Freezing one spin at a time: a lower bound for an 11-site piece of the triangular lattice in the Hubbard model

The sites, with one orbital each, lie on a triangular grid:

   1   2   3   4
 5       6   7   8
   9      10  11

The 17 nearest-neighbour bonds are 1–2–3–4, 6–7–8, 10–11, 1–5, 2–6, 3–6, 3–7, 4–7, 4–8, 5–9, 6–10, 7–10, 7–11 and 8–11. The Hamiltonian is H = −t Σ hᵢⱼ + U Σ nᵢ↑nᵢ↓, where hᵢⱼ = Σσ (c†ᵢσ cⱼσ + h.c.) hops along a bond. Here t = 1 and U = 2, so energies are in units of t.

We bound E₀, the lowest energy of this finite lattice model with 10 electrons, from below using only 11×11 matrices.

Bounds are rounded outwards (lower ones down, upper ones up), unless marked “about”. Gaps and percentages come from the printed numbers.

The one-electron levels are −3.797, −1.893, −1.310, −1, −0.309, 0.554, 1, 1.194, 1.540, 2 and 2.022, so 10 free electrons close a shell below a gap of 0.863. Minimizing the one-body part and the interaction separately gives about −16.62. From above, the best determinant found, which breaks spin symmetry with |n↑ − n↓| up to 0.39, gives −12.003 and a Lanczos vector of spin 0 over 213,444 determinants gives E₀ ≤ −12.658, a correlation energy of 0.655.

Every multiplet has a state with five electrons of each spin. Write H = H↑ + H↓, where H↑ has the up spins' one-body terms and half of the interaction. The down electrons don't move in H↑ (a Falicov–Kimball model), so its minimum is found by freezing them on five sites, raising those by 1, and filling the lowest five levels. H↓ has the same minimum. There are 462 patterns, in 254 symmetry classes, and all were bounded in interval arithmetic in 0.01 s. These are the lowest eight and the highest two. A bond is cut if just one of its ends holds a frozen electron.

frozen on | equivalent patterns | bonds cut | moving electrons there | energy ≥
{2, 3, 7, 8, 10} | 2 | 11 | 1.39 | −6.5997
{3, 5, 7, 8, 10} | 2 | 12 | 1.41 | −6.5691
{2, 3, 5, 7, 8} | 2 | 12 | 1.43 | −6.5640
{2, 5, 7, 8, 10} | 2 | 13 | 1.40 | −6.5605
{2, 3, 7, 8, 11} | 2 | 9 | 1.52 | −6.5456
{2, 5, 7, 8, 11} | 1 | 11 | 1.47 | −6.5456
{2, 4, 5, 6, 7} | 2 | 12 | 1.43 | −6.5404
{3, 7, 8, 9, 10} | 2 | 11 | 1.40 | −6.5345
{1, 2, 5, 8, 9} | 2 | 5 | 2.13 | −5.9617
{1, 2, 4, 5, 9} | 2 | 5 | 2.20 | −5.9353

With {2, 3, 7, 8, 10} frozen, the filled levels are −3.178, −1.594, −1.052, −0.618 and −0.157, and the next is 1.000. Before rounding, the filled levels add up to the table's first energy, so E₀ ≥ 2×(−6.5997) = −13.1994. That closes 86% of the distance from −16.62 to the upper bound and leaves 83% of the correlation energy.

Nothing yet makes the frozen and the moving electrons share one density, as the two spins do at Sᶻ = 0 in any multiplet. Adding Σ wᵢ(nᵢ↑ − nᵢ↓) to H↑ and subtracting it from H↓ leaves H unchanged, and keeps the halves mirror images. A moving electron now pays wᵢ and a frozen one −wᵢ. The table gives mean densities per spin and site for the pattern above, each rounded on its own, and tuned values of w, with w₁ = 0.

equivalent sites | frozen | moving | trial state | w
1 | 0 | 0.69 | 0.52 | 0
2 | 1 | 0.29 | 0.49 | −0.09
3, 6 | 1/2 | 0.42 | 0.42 | −0.21
4, 10 | 1/2 | 0.46 | 0.45 | −0.18
5 | 0 | 0.49 | 0.50 | 0
7 | 1 | 0.26 | 0.34 | −0.26
8, 11 | 1/2 | 0.42 | 0.44 | −0.22
9 | 0 | 0.66 | 0.51 | −0.04

lowest patterns now | bonds cut | filled levels' sum ≥ | Σw over the pattern | energy ≥
{1, 3, 6, 7, 9} | 11 | −7.1907 | −0.72 | −6.4707
{2, 3, 5, 8, 10} | 13 | −7.1702 | −0.7 | −6.4702
{2, 5, 7, 8, 10} | 13 | −7.2195 | −0.75 | −6.4695
{1, 3, 5, 7, 9} | 9 | −6.9784 | −0.51 | −6.4684
{1, 4, 5, 6, 9} | 8 | −6.8958 | −0.43 | −6.4658
{2, 4, 5, 6, 7} | 12 | −7.2042 | −0.74 | −6.4642

So E₀ ≥ 2×(−6.4707) = −12.9414, and the gap shrinks by 48%, to 43% of the correlation energy. For other U and electron numbers N the same steps give:

U | N | a lowest pattern at w = 0 | bonds cut | E₀ ≥ | with tuned w | E₀ ≤ (determinant)
−4 | 10 | {1, 3, 8, 9, 10} | 13 | −29.590 | −29.241 | −27.146
0.5 | 10 | {3, 6, 7, 8, 11} | 8 | −15.644 | −15.528 | −15.458
4 | 10 | {2, 3, 7, 8, 10} | 11 | −10.889 | −10.697 | −8.481
8 | 10 | {1, 3, 8, 9, 10} | 13 | −8.286 | −8.219 | −5.636
16 | 10 | {1, 3, 8, 9, 10} | 13 | −6.420 | −6.187 | −3.767
2 | 4 | {5, 9} | 1 | −11.253 | −10.764 | −10.538
2 | 6 | {4, 9, 10} | 7 | −13.307 | −12.852 | −12.289
2 | 8 | {1, 2, 7, 9} | 10 | −14.025 | −13.676 | −13.022
2 | 12 | {3, 4, 5, 6, 7, 8} | 8 | −10.507 | −9.710 | −8.760
2 | 14 | {1, 3, 4, 5, 6, 7, 10} | 8 | −6.067 | −5.532 | −4.552
2 | 16 | {1, 2, 3, 4, 6, 7, 8, 10} | 4 | −0.555 | −0.083 | 0.613